Free energy of a lattice gas with plaquette interactions

Each site of the infinite square lattice is empty (0) or occupied (1). Every 2×2 block has Boltzmann weight 2 with no particle, just a pair along y, just a diagonal pair, three particles or four particles; 1 with one particle or just a pair along x. Bound κ = lim Z^(1/N), where Z sums these weights on a rectangle of N sites with free boundaries. The free energy per site is −kT ln κ.

Bounds are rounded outwards (lower ones down, upper ones up). Gaps and percentages come from the printed numbers.

Let λₙ and μₙ be the growth factors of Z per row on an open strip and on a cylinder, with rows of n sites along x. Building Z column by column instead uses a matrix S that is symmetric, because the weights are mirror symmetric. Rayleigh's principle for S, with half of a strip as trial vector, gives κ^(n−m) ≥ λₙ/λₘ for odd m < n, and tr Sⁿ gives κⁿ ≤ μₙ for even n (Calkin–Wilf).

Each growth factor is the top eigenvalue of a transfer matrix T. Rows equivalent under spatial symmetry form one class, as do those joined by a slash, which continue alike. Entry (i, j) sums the weights of all rows of class j that can follow one of class i.

Strip of 1, on 0, 1: T = [1 1; 1 1], so λ₁ = 2.
Strip of 2, on 00, 01, 11: T = [2 2 1; 1 4 2; 1 4 2] has the characteristic factor x² − 8x + 9, so λ₂ = 4 + √7 ≈ 6.6458.
Cylinder of 2, joined both ways round, on 00, 01, 11: T = [4 2 1; 1 8 4; 1 8 4] has the characteristic factor x² − 16x + 45, so μ₂ = 8 + √19 ≈ 12.359.
Strip of 3, on 000, 001, 010/011/101/111: T = [4 4 5; 2 5 10; 1 4 20] has the characteristic factor x² − 24x + 27, so λ₃ = 12 + 3√13 ≈ 22.817.
Cylinder of 3, on 000, 001, 011/111: T = [8 6 4; 2 12 16; 1 12 32] has the characteristic factor x³ − 52x² + 528x − 1296, so μ₃ ≈ 39.448.
Strip of 4, on 0000, 0001, 0010/0011, 0101/0110/0111/1011/1111, 1001: T = [8 8 8 8 2; 4 10 10 16 4; 2 5 20 32 2; 1 4 16 64 4; 2 8 8 32 8] maps (6, 9, 15, 24, 14) to (460, 704, 1153, 1874, 1084), so 460/6 ≤ λ₄ ≤ 704/9. Numerically, λ₄ ≈ 77.874.
Cylinder of 4, on 0000, 0001, 0011, 0101/0111/1111: T = [16 16 8 7; 4 25 20 28; 2 20 28 56; 1 16 32 112] maps (2, 5, 8, 14) to (274, 685, 1112, 1906), so 1906/14 ≤ μ₄ ≤ 1112/8. Numerically, μ₄ ≈ 136.62.
Strip of 5, on 00000, 00001, 00010/00011, 00100, 00101/00110/00111, 01001/10011, 01010/01011/01101/01110/01111/10101/10111/11011/11111, 10001: T = [16 16 16 4 12 8 13 4; 8 20 20 2 15 16 26 8; 4 10 34 4 30 20 52 4; 4 4 16 16 48 8 52 1; 2 5 20 8 60 16 104 2; 2 8 20 2 24 40 104 8; 1 4 16 4 48 32 208 4; 4 16 16 1 12 32 52 16] maps (6, 9, 15, 15, 24, 23, 40, 14) to (1588, 2438, 4000, 3970, 6473, 6182, 10606, 3751), so 1588/6 ≤ λ₅ ≤ 2438/9. Numerically, λ₅ ≈ 266.10.
Cylinder of 6, on 000000, 000001, 000011, 000101/000111, 001001, 001011/001111, 010101/010111/011011/011111/111111: T = [64 96 48 48 12 36 18; 16 108 84 114 24 108 72; 8 84 105 168 24 180 144; 4 57 84 216 36 288 288; 4 48 48 144 72 288 288; 2 36 60 192 48 432 576; 1 24 48 192 48 576 1152] maps (4, 10, 16, 26, 25, 42, 72) to (6340, 15772, 25448, 41278, 39640, 67136, 114340), so 15772/10 ≤ μ₆ ≤ 67136/42. Numerically, μ₆ ≈ 1590.4.

Each eigenvalue lies between a Rayleigh quotient and the largest ratio (Tv)ᵢ/vᵢ of a positive vector (Collatz–Wielandt), and what follows uses those enclosures unrounded, or the exact values. The table takes the best m, and gives the least gap so far in ln κ over the estimated entropy, Δ ≈ 0.613 per site.
n | m | κ ≥ | κ ≤ | gap/Δ | time
2 | 1 | 3.3228 | 3.5156 | 9.2% | <0.01 s
3 | 1 | 3.3776 | – | 6.5% | <0.01 s
4 | 3 | 3.4130 | 3.4189 | 0.28% | <0.01 s
5 | 3 | 3.4150 | – | 0.19% | <0.01 s
6 | 5 | 3.41631 | 3.41653 | 0.011% | <0.01 s
7 | 5 | 3.41638 | – | 0.0072% | <0.01 s
8 | 7 | 3.4164325 | 3.4164405 | 0.00038% | <0.01 s
9 | 7 | 3.4164350 | – | 0.00026% | 0.01 s
10 | 9 | 3.41643668 | 3.41643701 | 1.6×10⁻⁵% | 0.01 s
11 | 9 | 3.41643677 | – | 1.1×10⁻⁵% | <0.01 s
12 | 11 | 3.416436832 | 3.416436847 | 7.2×10⁻⁷% | 0.04 s

Parity matters here: λ₃/λ₂ = 3.433 exceeds κ and μ₃^(1/3) = 3.404 is below κ. In ln κ, the row n = 4 lies 0.16% of Δ below the best lower bound and 0.12% above the best upper one, whereas the naive λ₄^(1/4) = 2.971 lies 23% below the lower. Strips and cylinders with rows along y give 3.41643640 ≤ κ ≤ 3.41643686 up to n = 10.

Altogether 1.2285981459 ≤ ln κ ≤ 1.2285981504. Averaging each interaction independently, like Pauling, gives κ ≈ 2 × 13/8 = 3.2500, whose logarithm lies 8.1% of Δ below the lower bound.